The minimal polynomial of five Pauli strings on two qubits

Each site has a spin ½ with Pauli matrices X, Y, Z, and a string is a product of these. Without writing a matrix, find the lowest eigenvalue E₀ of
  (a) H = Z₁ + X₁X₂ − X₁Z₂ + Z₁Z₂ + X₁Y₂
  (b) H = −2Z₁ − 2X₁X₂ + 2X₁Z₂ − 2Z₁Z₂ − X₁Y₂
  (c) H = 2Z₁ + X₁X₂ + X₁Z₂ + Z₁Z₂ + X₁Y₂
  (d) H = 2Z₁ − 2X₁X₂ − X₁Z₂ − 3Z₁Z₂ + X₁Y₂

Bounds are rounded outwards (lower ones down, upper ones up). Percentages come from the rounded numbers as printed, and are rounded up.

(a) In H², only commuting pairs leave cross terms:
  2(Z₁)(Z₁Z₂) = 2Z₂
  2(X₁X₂)(Z₁Z₂) = −2Y₁Y₂
  2(Z₁Z₂)(X₁Y₂) = 2Y₁X₂
Multiplying on,
  H² = 5 + 2Y₁X₂ + 2Z₂ − 2Y₁Y₂
  H³ = 7Z₁ + 7X₁X₂ − 5X₁Z₂ + 11Z₁Z₂ + 7X₁Y₂ + 2Z₁Y₂ − 2X₁ + 2Z₁X₂
  H⁴ = 37 + 20Y₁X₂ + 20Z₂ − 20Y₁Y₂

Try H⁴ = a + bH + cH² + dH³. Four of the coefficients require
  Y₁X₂: 2c = 20
  Z₁Y₂: 2d = 0
  constant: a + 5c = 37
  Z₁: b + 7d = 0
The only solution is a = −13, b = 0, c = 10, d = 0, and it fits every string. No lower degree works, so the eigenvalues are exactly the roots of x⁴ − 10x² + 13. The largest x² is 5 + 2√3 ≈ 8.4641, so E₀ = −√(5 + 2√3).

For comparison, take the state (unnormalized, with Z = 1 on ↑):
  |↑↑⟩ + (−2 − 2i)|↑↓⟩ + 6|↓↑⟩ on sites 1 and 2, with ⟨Z₁⟩ = −3/5, ⟨X₁X₂⟩ = ⟨X₁Y₂⟩ = −8/15, ⟨X₁Z₂⟩ = 4/15, ⟨Z₁Z₂⟩ = −43/45
This gives ⟨H⟩ = −3/5 − 8/15 − 4/15 − 43/45 − 8/15 = −26/9 ≤ −2.8888. So −2.9094 ≤ E₀ ≤ −2.9093, and that state misses at most 0.71% of E₀.

(b) The cross terms are
  2(−2Z₁)(−2Z₁Z₂) = 8Z₂
  2(−2X₁X₂)(−2Z₁Z₂) = −8Y₁Y₂
  2(−2Z₁Z₂)(−X₁Y₂) = 4Y₁X₂
Multiplying on,
  H² = 17 + 4Y₁X₂ + 8Z₂ − 8Y₁Y₂
  H³ = −50Z₁ − 50X₁X₂ + 34X₁Z₂ − 70Z₁Z₂ − 25X₁Y₂ − 8Z₁Y₂ + 16X₁ − 16Z₁X₂
  H⁴ = 433 + 136Y₁X₂ + 272Z₂ − 272Y₁Y₂

Try H⁴ = a + bH + cH² + dH³. Four of the coefficients require
  Y₁X₂: 4c = 136
  Z₁Y₂: −8d = 0
  constant: a + 17c = 433
  Z₁: −2b − 50d = 0
The only solution is a = −145, b = 0, c = 34, d = 0, which fits every string and gives x⁴ − 34x² + 145 = (x² − 29)(x² − 5). The factor x² − 29 first vanishes at −√29 ≈ −5.39 and x² − 5 first vanishes at −√5 ≈ −2.24. The lowest root is −√29 ≈ −5.3852.

Dividing out that root leaves q(x) = x³ − √29 x² − 5x + 5√29, with q(E₀) = −48√29, and the projector on the lowest level is
  q(H)/q(E₀) = (1/4)[1 + (10√29/87)Z₁ + (10√29/87)X₁X₂ − (2√29/29)X₁Z₂ + (5√29/29)Z₁Z₂ + (5√29/87)X₁Y₂ + (1/3)Y₁X₂ + (2/3)Z₂ − (2/3)Y₁Y₂ + (2√29/87)Z₁Y₂ − (4√29/87)X₁ + (4√29/87)Z₁X₂].
Its trace is 4·(1/4) = 1, the number of ground states, and each coefficient in the bracket is that string's mean over them. As a check, ⟨H⟩ = −2·(10√29/87) − 2·(10√29/87) + 2·(−2√29/29) − 2·(5√29/29) − 5√29/87 = −√29.

(c) The cross terms are
  2(2Z₁)(Z₁Z₂) = 4Z₂
  2(X₁X₂)(Z₁Z₂) = −2Y₁Y₂
  2(Z₁Z₂)(X₁Y₂) = 2Y₁X₂
Multiplying on,
  H² = 8 + 2Y₁X₂ + 4Z₂ − 2Y₁Y₂
  H³ = 20Z₁ + 10X₁X₂ + 8X₁Z₂ + 20Z₁Z₂ + 10X₁Y₂ − 2Z₁Y₂ + 4X₁ − 2Z₁X₂
  H⁴ = 88 + 32Y₁X₂ + 64Z₂ − 32Y₁Y₂

Try H⁴ = a + bH + cH² + dH³. Four of the coefficients require
  Y₁X₂: 2c = 32
  Z₁Y₂: −2d = 0
  constant: a + 8c = 88
  Z₁: 2b + 20d = 0
The only solution is a = −40, b = 0, c = 16, d = 0, which fits every string and gives x⁴ − 16x² + 40. The largest x² is 8 + 2√6 ≈ 12.8990, so E₀ = −√(8 + 2√6).

For comparison, take the state:
  |↑↑⟩ + (1 + i)|↑↓⟩ − 5|↓↑⟩ on sites 1 and 2, with ⟨Z₁⟩ = −11/14, ⟨X₁X₂⟩ = ⟨X₁Y₂⟩ = ⟨X₁Z₂⟩ = −5/14, ⟨Z₁Z₂⟩ = −13/14
This gives ⟨H⟩ = 2·(−11/14) − 5/14 − 5/14 − 13/14 − 5/14 = −25/7 ≤ −3.5714. So −3.5916 ≤ E₀ ≤ −3.5915, and that state misses at most 0.57% of E₀.

(d) The cross terms are
  2(2Z₁)(−3Z₁Z₂) = −12Z₂
  2(−2X₁X₂)(−3Z₁Z₂) = −12Y₁Y₂
  2(−3Z₁Z₂)(X₁Y₂) = −6Y₁X₂
Multiplying on,
  H² = 19 − 6Y₁X₂ − 12Z₂ − 12Y₁Y₂
  H³ = 74Z₁ − 74X₁X₂ − 19X₁Z₂ − 111Z₁Z₂ + 37X₁Y₂ − 6Z₁Y₂ + 12X₁ + 12Z₁X₂
  H⁴ = 685 − 228Y₁X₂ − 456Z₂ − 456Y₁Y₂

Try H⁴ = a + bH + cH² + dH³. Four of the coefficients require
  Y₁X₂: −6c = −228
  Z₁Y₂: −6d = 0
  constant: a + 19c = 685
  Z₁: 2b + 74d = 0
The only solution is a = −37, b = 0, c = 38, d = 0, which fits every string and gives x⁴ − 38x² + 37 = (x − 1)(x + 1)(x² − 37). The lowest root is −√37 ≈ −6.0828.

Now q(x) = x³ − √37 x² − x + √37, with q(E₀) = −72√37, and
  q(H)/q(E₀) = (1/4)[1 − (4√37/37)Z₁ + (4√37/37)X₁X₂ + (√37/37)X₁Z₂ + (6√37/37)Z₁Z₂ − (2√37/37)X₁Y₂ − (1/3)Y₁X₂ − (2/3)Z₂ − (2/3)Y₁Y₂ + (√37/111)Z₁Y₂ − (2√37/111)X₁ − (2√37/111)Z₁X₂].
Its trace is 4·(1/4) = 1. As a check, ⟨H⟩ = 2·(−4√37/37) − 2·(4√37/37) − √37/37 − 3·(6√37/37) − 2√37/37 = −√37.